Klein–Gordon levels of a spinless particle in the tanh-regularized Coulomb potential, from both sides

In the continuum in two dimensions (ħ = c = 1, unit mass), (E − V)²ψ = (1 − ∇²)ψ with V = −0.9 tanh(0.2r)/r. Bound the lowest positive E for m = 0, |m| = 1 and |m| = 2. Errors are relative to the binding energy 1 − E.

Bounds are rounded outwards (lower ones down, upper ones up). Errors come from the printed numbers.

In each sector, and for any φ(r), completing a square gives 1 − ∇² ≥ M = 1 + φ′ + (2|m| + 1)φ/r − φ². A solution needs (E − V)² ≥ M somewhere, and V ≤ 0, so E ≥ inf L with L = V + √M. From above, a trial energy E < 1 is at or above the level once ⟨(E − V)²⟩ ≥ 1 + ⟨p²⟩ in some state, so any reduced radial function u gives E ≤ ⟨V⟩ + √(1 + ⟨p²⟩ − ⟨V²⟩ + ⟨V⟩²). From a simple start, and with coefficients from convex optimization, each step adds the term that does best and can be rounded and proved in interval arithmetic, with near ties going to the shorter formula. A few of the others, picked by rank, are compared with it, using unrounded and uncertified optima. The tables give L at a few radii, the lower bound's error, and the time to round and prove it. Errors are measured from the middle of a validated node count's interval.

Take m = 0.
1. With φ = 0.2, M = 0.2/r + 0.96 and L ≥ 0.852, tightest at r ≈ 3.0.
2. Adding r e^(−0.05r) removes 87% of the error. That gain would be 98% as large with e^(−0.2r) and 37% with r/(0.25 + r²). With φ = 0.01 + 0.0557r e^(−0.05r), M = 0.01/r + 0.9999 + 0.1114e^(−0.05r) − 0.003899r e^(−0.05r) − 0.00310249r²e^(−0.1r) and L ≥ 0.8721, tightest at r ≈ 2.4 and 17.
3. Adding e^(−0.05r) removes 69% of the error. That gain would be 94% as large with r/√(400 + r²) and 26% with r/(0.25 + r²). With φ = −0.4 + 0.0841r e^(−0.05r) + 0.4e^(−0.05r), M = −0.4/r + 0.84 + 0.4e^(−0.05r)/r + 0.4682e^(−0.05r) + 0.063075r e^(−0.05r) − 0.16e^(−0.1r) − 0.06728r e^(−0.1r) − 0.00707281r²e^(−0.1r) and L ≥ 0.87425, tightest at r ≈ 3.3.
4. Adding r/(4 + r²) removes 60% of the error. That gain would be 81% as large with r e^(−0.5r) and 42% with r/(2 + r). With φ = −0.474 + 0.089r e^(−0.05r) + 0.4745e^(−0.05r) − 0.028r/(4 + r²), φ′ + φ/r = −0.474/r + 0.00445(40 − r)e^(−0.05r) + 0.023725(20/r − 1)e^(−0.05r) − 0.224/(4 + r²)² and L ≥ 0.87482, tightest at r ≈ 2.6 and 11.
A node count gives 0.87519712 < E < 0.87519713.
step | L(0.4) | L(1.8) | L(3.8) | L(6.5) | L(10) | error | time
1 | 1.029 | 0.862 | 0.854 | 0.876 | 0.903 | 19% | 20 ms
2 | 0.8844 | 0.8726 | 0.8737 | 0.8783 | 0.8780 | 2.5% | 70 ms
3 | 0.88019 | 0.87553 | 0.87436 | 0.87548 | 0.87461 | 0.76% | 0.1 s
4 | 0.87573 | 0.87485 | 0.87505 | 0.87580 | 0.87490 | 0.30% | 0.3 s
u = √r e^(−0.21r) has ⟨p²⟩ = 0.0441, ⟨V⟩ ≈ −0.14128 and ⟨V²⟩ ≈ 0.02099, so the root is about 1.02131 and E ≤ 0.8801 (3.9%). u = √r e^(−0.451√(r² + 64)) has ⟨p²⟩ ≈ 0.0445409660, ⟨V⟩ ≈ −0.1465283954 and ⟨V²⟩ ≈ 0.0220883142, so the root is about 1.0217256102 and E ≤ 0.875197215 (0.000072%). The Schrödinger level, near 0.875741 with its rest mass, is too high by about 0.44%.

Take |m| = 1. As V ≥ −0.9/r, N = ½ + √(1 − 0.81) ≈ 0.935890 gives E ≥ N/√(N² + 0.81) ≥ 0.720 (239%).
1. With φ = 0.26, M = 0.78/r + 0.9324 and L ≥ 0.9054, tightest at r ≈ 5.6.
2. Adding r/(4 + r²) removes 87% of the error. That gain would be about as large with e^(−0.2r). With φ = 0.401 − 1.06r/(4 + r²), M = 1.203/r + 0.839199 − 4.24/(4 + r²) + 0.85012r/(4 + r²) + 0.9964r²/(4 + r²)² and L ≥ 0.9159, tightest at r ≈ 6.2 and ∞.
3. Adding e^(−0.2r) removes 76% of the error. That gain would be 70% as large with r e^(−0.05r). With φ = 0.37 − 0.16r/(4 + r²) − 0.343e^(−0.2r), M = 1.11/r + 0.8631 − 1.029e^(−0.2r)/r + 0.32242e^(−0.2r) − 0.117649e^(−0.4r) − 0.64/(4 + r²) + 0.1184r/(4 + r²) − 0.10976r e^(−0.2r)/(4 + r²) + 0.2944r²/(4 + r²)² and L ≥ 0.91713, tightest at r ≈ 7.0.
A node count gives 0.91751539 < E < 0.91751540.
step | L(2) | L(4.2) | L(6.8) | L(10) | L(20) | error | time
1 | 0.9790 | 0.9105 | 0.9073 | 0.9184 | 0.9406 | 15% | 20 ms
2 | 0.9178 | 0.9171 | 0.9160 | 0.9181 | 0.9211 | 2.0% | 80 ms
3 | 0.91810 | 0.91802 | 0.91714 | 0.91732 | 0.91858 | 0.47% | 0.1 s
u = r^(3/2) e^(−0.25r) has ⟨p²⟩ = 1/16 = 0.0625, ⟨V⟩ ≈ −0.11057 and ⟨V²⟩ ≈ 0.01330, so the root is about 1.03026 and E ≤ 0.9197 (2.6%). u = r^(3/2) e^(−0.397√(r² + 64)) has ⟨p²⟩ ≈ 0.06693849, ⟨V⟩ ≈ −0.11503484 and ⟨V²⟩ ≈ 0.01400438, so the root is about 1.03255369 and E ≤ 0.9175189 (0.0042%).

Take |m| = 2. As V ≥ −0.9/r, N = ½ + √(4 − 0.81) ≈ 2.28606 gives E ≥ N/√(N² + 0.81) ≥ 0.9304 (34%).
1. With φ = 0.28, M = 1.4/r + 0.9216 and L ≥ 0.9431, tightest at r ≈ 8.8.
2. Adding e^(−0.2r) removes 94% of the error. That gain would be 85% as large with r e^(−0.05r). With φ = 0.3074 − 0.307e^(−0.2r), M = 1.537/r + 0.90550524 − 1.535e^(−0.2r)/r + 0.2501436e^(−0.2r) − 0.094249e^(−0.4r) and L ≥ 0.94773, tightest at r ≈ 7.3 and 18.
A node count gives 0.9480014 < E < 0.9480015.
step | L(4) | L(6.9) | L(10) | L(15) | L(20) | error | time
1 | 0.9782 | 0.9455 | 0.9436 | 0.9477 | 0.9508 | 9.4% | 20 ms
2 | 0.95091 | 0.94776 | 0.94792 | 0.94782 | 0.94775 | 0.52% | 90 ms
u = r^(5/2) e^(−0.26r) has ⟨p²⟩ = 0.0676, ⟨V⟩ ≈ −0.084223 and ⟨V²⟩ ≈ 0.007886, so the root is about 1.032864 and E ≤ 0.94865 (1.2%). u = r^3.24 e^(−0.338r) has ⟨p²⟩ ≈ 0.0691054, ⟨V⟩ ≈ −0.0856447 and ⟨V²⟩ ≈ 0.0079920, so the root is about 1.0336578 and E ≤ 0.948014 (0.024%).

Without the node counts, the best bounds above put the steps from one of these levels to the next between 0.04193 and 0.04270, and between 0.03021 and 0.03089.